A sum of squares for a cluster–Ising model on two triangles that share a side

Each site has a spin ½ with Pauli matrices X, Y, Z, and a string is a product of these. Enclose the lowest eigenvalue E₀ of
  (a) H = −X₁Z₂Z₃ − Z₁X₂Z₃Z₄ − Z₁Z₂X₃Z₄ − Z₂Z₃X₄ + X₁X₂ + X₁X₃ + 3X₂X₃ + X₂X₄ + X₃X₄
  (b) H = −3X₁Z₂Z₃ − 3Z₁X₂Z₃Z₄ − 3Z₁Z₂X₃Z₄ − 3Z₂Z₃X₄ + 2Z₁Z₂ + 2Z₁Z₃ + 2Z₂Z₃ + 2Z₂Z₄ + 2Z₃Z₄

Bounds are rounded outwards (lower ones down, upper ones up). Unless stated otherwise, percentages come from the rounded numbers as printed.

(a) Giving each term its own lowest eigenvalue, E₀ ≥ −11. The aim is to write the energy as a constant plus squares A†A, whose means cannot be negative. H is unchanged by the site permutations (1 4) and (2 3). Average the ground state over the group that these generate, and write ≃ between operators that then have equal means. Then H ≃ −2X₁Z₂Z₃ − 2Z₁Z₂X₃Z₄ + 4X₁X₂ + 3X₂X₃. In A†A, two strings with real coefficients leave a cross term only if they commute, and a relative factor i reverses that. Take
  A₁ = X₁ − 4iZ₂Y₃ − 2iY₁Z₂X₃Z₄ − 8iZ₁Y₂X₃Z₄ − 5Z₁Z₂Z₄ + 2Y₁Y₂Z₄
    A₁†A₁ = 114 + 4Z₁Z₂X₃Z₄ − 16Y₁Y₂X₃Z₄ − 64Z₁X₂Z₃Z₄ + 16Y₁X₂Y₃Z₄ + 52X₁X₂ + 52X₁X₃ + 88X₂X₃ ≃ 114 − 60Z₁Z₂X₃Z₄ + 104X₁X₂ + 88X₂X₃
  A₂ = 1 + X₂X₃ + 8X₂X₄ + 7iX₁Y₂Z₃X₄
    A₂†A₂ = 115 + 2X₂X₃ + 16X₂X₄ + 16X₃X₄ − 112X₁Z₂Z₃ ≃ 115 + 2X₂X₃ + 32X₁X₂ − 112X₁Z₂Z₃
Let W = 2A₁†A₁ + A₂†A₂, and compare it with the energy term by term:
operator | coefficient in W | in 60H
X₁Z₂Z₃ | −112 | −120
Z₁Z₂X₃Z₄ | 2·(−60) = −120 | −120
X₁X₂ | 2·104 + 32 = 240 | 240
X₂X₃ | 2·88 + 2 = 178 | 180
1 | 2·114 + 115 = 343 | 0
So 60H ≃ W − 343 − 8X₁Z₂Z₃ + 2X₂X₃. As ⟨W⟩ ≥ 0 and no string's mean exceeds 1 in size, E₀ ≥ (−343 − 8 − 2)/60 = −353/60 ≥ −5.8834.

For an upper bound, start from the state with X₁Z₂Z₃ = Z₂Z₃X₄ = Z₁Z₂X₃Z₄ = Z₁X₂Z₃Z₄ = 1. With c = cos θ and s = sin θ, U = exp(iθG/2) has U†PU = cP + i·sPG if P anticommutes with G. Apply U in turn for
  G = Z₁Y₂Z₄, c₁ = 3/5, s₁ = 4/5
  G = Z₁Z₃Y₄, c₂ = 40/41, s₂ = 9/41
Only products of the fixed strings have nonzero means in the starting state, so ⟨X₁Z₂Z₃⟩ = ⟨Z₂Z₃X₄⟩ = c₂ = 40/41, ⟨Z₁X₂Z₃Z₄⟩ = c₁c₂ = 24/41, ⟨Z₁Z₂X₃Z₄⟩ = c₁ = 3/5, ⟨X₁X₂⟩ = ⟨X₂X₄⟩ = −c₁s₂ = −27/205, ⟨X₁X₃⟩ = ⟨X₃X₄⟩ = 0, ⟨X₂X₃⟩ = −s₁c₂ = −32/41. This gives ⟨H⟩ = −40/41 − 24/41 − 3/5 − 40/41 − 27/205 + 3·(−32/41) − 27/205 = −1177/205 ≤ −5.7414.

Hence −5.8834 ≤ E₀ ≤ −5.7414, a gap of 2.5% of the trial energy's depth below the spectrum's mean (at 0). Numerically (uncertified) E₀ ≈ −5.7588, so the lower bound has 88% of the slack. Of the unrounded lower bound's slack in the ground state, in shares rounded to add up, the squares in turn hold 56%, 33%, and the leftover terms 11%.

(b) Term by term, E₀ ≥ −22. Average as before. Then H ≃ −6X₁Z₂Z₃ − 6Z₁Z₂X₃Z₄ + 8Z₁Z₂ + 2Z₂Z₃. Take
  A₁ = Z₁X₂Z₃Z₄ + 2Z₁Z₂ + 2Z₁Z₃ + 6Z₂Z₃ − 3X₁ − 2iZ₁Y₂Z₄
    A₁†A₁ = 58 − 4X₂Z₄ + 12Z₂Z₃ + 24Z₁Z₃ + 24Z₁Z₂ − 36X₁Z₂Z₃ − 24Z₁X₂Z₃Z₄ + 12Y₁Y₂Z₄ ≃ 58 − 4Z₁X₂ + 12Z₂Z₃ + 48Z₁Z₂ − 36X₁Z₂Z₃ − 24Z₁Z₂X₃Z₄ + 12Y₁Y₂Z₄
  A₂ = 3X₁X₄ − X₁Z₂Z₄ − 3Y₁Y₂Z₄
    A₂² = 19 − 18Z₁Y₂Y₄ + 6Z₁X₂ ≃ 19 − 18Y₁Y₂Z₄ + 6Z₁X₂
Let W = 3A₁†A₁ + 2A₂²:
operator | in W | in 18H
X₁Z₂Z₃ | 3·(−36) = −108 | −108
Z₁Z₂X₃Z₄ | 3·(−24) = −72 | −108
Z₁Z₂ | 3·48 = 144 | 144
Z₂Z₃ | 3·12 = 36 | 36
Z₁X₂ | 3·(−4) + 2·6 = 0 | 0
Y₁Y₂Z₄ | 3·12 + 2·(−18) = 0 | 0
1 | 3·58 + 2·19 = 212 | 0
So 18H ≃ W − 212 − 36Z₁Z₂X₃Z₄. Thus E₀ ≥ (−212 − 36)/18 = −124/9 ≥ −13.7778.

For an upper bound, start from the state with X₁Z₂Z₃ = Z₂Z₃X₄ = Z₁Z₂X₃Z₄ = Z₁X₂Z₃Z₄ = 1. Apply U in turn for
  G = Z₃Y₄, c₁ = 24/25, s₁ = −7/25
  G = Y₁Z₃, c₂ = 24/25, s₂ = −7/25
  G = Y₁Z₂, c₃ = 24/25, s₃ = −7/25
  G = Z₂Y₄, c₄ = 24/25, s₄ = −7/25
Then ⟨X₁Z₂Z₃⟩ = c₂c₃ = 576/625, ⟨Z₁X₂Z₃Z₄⟩ = c₁c₂ = 576/625, ⟨Z₁Z₂X₃Z₄⟩ = c₃c₄ = 576/625, ⟨Z₂Z₃X₄⟩ = c₁c₄ = 576/625, ⟨Z₁Z₂⟩ = s₂c₃ = −168/625, ⟨Z₁Z₃⟩ = c₂s₃ = −168/625, ⟨Z₂Z₃⟩ = 0, ⟨Z₂Z₄⟩ = s₁c₄ = −168/625, ⟨Z₃Z₄⟩ = c₁s₄ = −168/625. This gives ⟨H⟩ = −3·(576/625) − 3·(576/625) − 3·(576/625) − 3·(576/625) + 2·(−168/625) + 2·(−168/625) + 2·(−168/625) + 2·(−168/625) = −13.2096.

Hence −13.7778 ≤ E₀ ≤ −13.2096, a gap of 4.3% of the trial energy's depth below the spectrum's mean (at 0). Numerically E₀ ≈ −13.2354, so the lower bound has 95% of the slack. The squares hold 51%, 19%, and the leftover terms 30%.